Sums of squares for a spin-½ chain with YXY, XZ, ZX and YY terms

Each site n ∈ ℤ has a spin ½, with Pauli matrices Xₙ, Yₙ, Zₙ, and

H = Σₙ [YₙXₙ₊₁Yₙ₊₂ − XₙZₙ₊₁ − ZₙXₙ₊₁ + 0.5 YₙYₙ₊₁].

Bound the ground-state energy per site, e, by writing H as a constant plus squares.

Bounds are rounded outwards (lower ones down, upper ones up), but values after ≈ are rounded to the nearest. Gaps come from the printed numbers.

Term by term, e ≥ −3.5. Anticommuting terms do better, with a term shared among its translates where that helps: (−0.5X₁Z₂ − 0.5X₂Z₃)² = 0.5 and (Y₁X₂Y₃ − Z₁X₂ + 0.5Y₂Y₃)² = 2.25, so e ≥ −√0.5 − 1.5 ≥ −2.208.

A square A†A has a nonnegative mean, and a Pauli string's lies in [−1, 1]. Write ≃ for equality once summed over translates.
A = 2 − X₁Z₂ − Z₁X₂ + Y₂X₃Y₄ has A†A = 7 − 4X₁Z₂ + 2Y₁Y₂ − 4Z₁X₂ + 4Y₂X₃Y₄ ≃ 7 − 4X₁Z₂ + 2Y₁Y₂ − 4Z₁X₂ + 4Y₁X₂Y₃.
The summand of H is then ≃ 0.25 A†A − 1.75, so e ≥ −1.75.

A better choice:
B = 3 − X₂Z₃ − 2X₃Z₄ − Z₃X₄ + 2Y₁X₂Y₃ has B†B = 19 − 6X₂Z₃ − 12X₃Z₄ + 4Y₃Y₄ − 6Z₃X₄ + 2X₂X₄ + 12Y₁X₂Y₃ ≃ 19 − 18X₁Z₂ + 4Y₁Y₂ − 6Z₁X₂ + 2X₁X₃ + 12Y₁X₂Y₃.
C = 1 − X₁Z₂ + Y₁Y₂ − Z₁X₂ has C†C = 4 − 4X₁Z₂ + 4Y₁Y₂ − 4Z₁X₂.
D = 5 − 2X₂Z₃ − 2Z₂X₃ + Y₃Y₄ − 2Z₃X₄ − X₁X₃ + 3Y₃X₄Y₅ has D†D = 48 + 4X₁Z₂ − 20X₂Z₃ + 8Y₂Y₃ − 20Z₂X₃ − 4X₃Z₄ + 10Y₃Y₄ − 20Z₃X₄ − 10X₁X₃ + 8X₂X₄ + 30Y₃X₄Y₅ ≃ 48 − 20X₁Z₂ + 18Y₁Y₂ − 40Z₁X₂ − 2X₁X₃ + 30Y₁X₂Y₃.
The summand of H is then ≃ (5/152) B†B + (1/304) C†C + (3/152) D†D − 241/152 − (1/38) X₁X₃ + (1/76) Y₁X₂Y₃, so e ≥ −241/152 − 1/38 − 1/76 = −13/8 ≈ −1.6250.

Matrix-product states of bond dimension χ give e ≤ −1.247 (χ = 2), −1.363 (χ = 4) and −1.376 (χ = 8 to 32). From its unrounded means, the best has ⟨B†B⟩ = 2.93, ⟨C†C⟩ = 0.77 and ⟨D†D⟩ = 6.5. With their weights these contribute 0.096 + 0.003 + 0.128 = 0.227 to its excess of about 0.249 over −13/8, and the leftover strings the rest. The best product state found has −1.033, which puts the correlation energy at about 0.343. Gaps to −1.376 below are fractions of that.

A semidefinite program finds the best squares built from all strings, of limited length, in a window of sites, with leftover terms of H bounded by their size:

most factors | most sites spanned | window | strings | e ≥ | gap | time
1 | 1 | 4 | 13 | −3.5 | 619% | 0.01 s
1 | 1 | 12 | 37 | −3.5 | 619% | 0.03 s
2 | 2 | 4 | 40 | −1.576 | 58% | 0.03 s
2 | 2 | 10 | 112 | −1.507 | 38% | 0.3 s
2 | 3 | 6 | 100 | −1.477 | 29% | 0.2 s
3 | 3 | 4 | 112 | −1.547 | 50% | 0.2 s
3 | 3 | 6 | 208 | −1.430 | 16% | 2 s
2 | 3 | 10 | 184 | −1.461 | 25% | 2 s

So −1.430 ≤ e ≤ −1.376. The lower bound comes from the row (3, 3, 6), by a separate certificate that is not printed. The row (2, 3, 6) falls from −1.477 to −1.499 when the squares may not use Yₙ anywhere, −1.495 without ZₙZₙ₊₁, −1.492 without YₙXₙ₊₁, −1.492 without XₙYₙ₊₁, −1.487 without XₙXₙ₊₁, −1.484 without YₙYₙ₊₁, −1.483 without ZₙYₙ₊₁ and −1.483 without YₙZₙ₊₁. Other strings, which it uses no more than these, were not tested.

uncertified mean | best row's optimum | trial state
YₙXₙ₊₁Yₙ₊₂ | −0.596 | −0.464
XₙZₙ₊₁ | 0.451 | 0.509
ZₙXₙ₊₁ | 0.451 | 0.509
YₙYₙ₊₁ | 0.136 | 0.211
XₙXₙ₊₂ | 0.386 | 0.436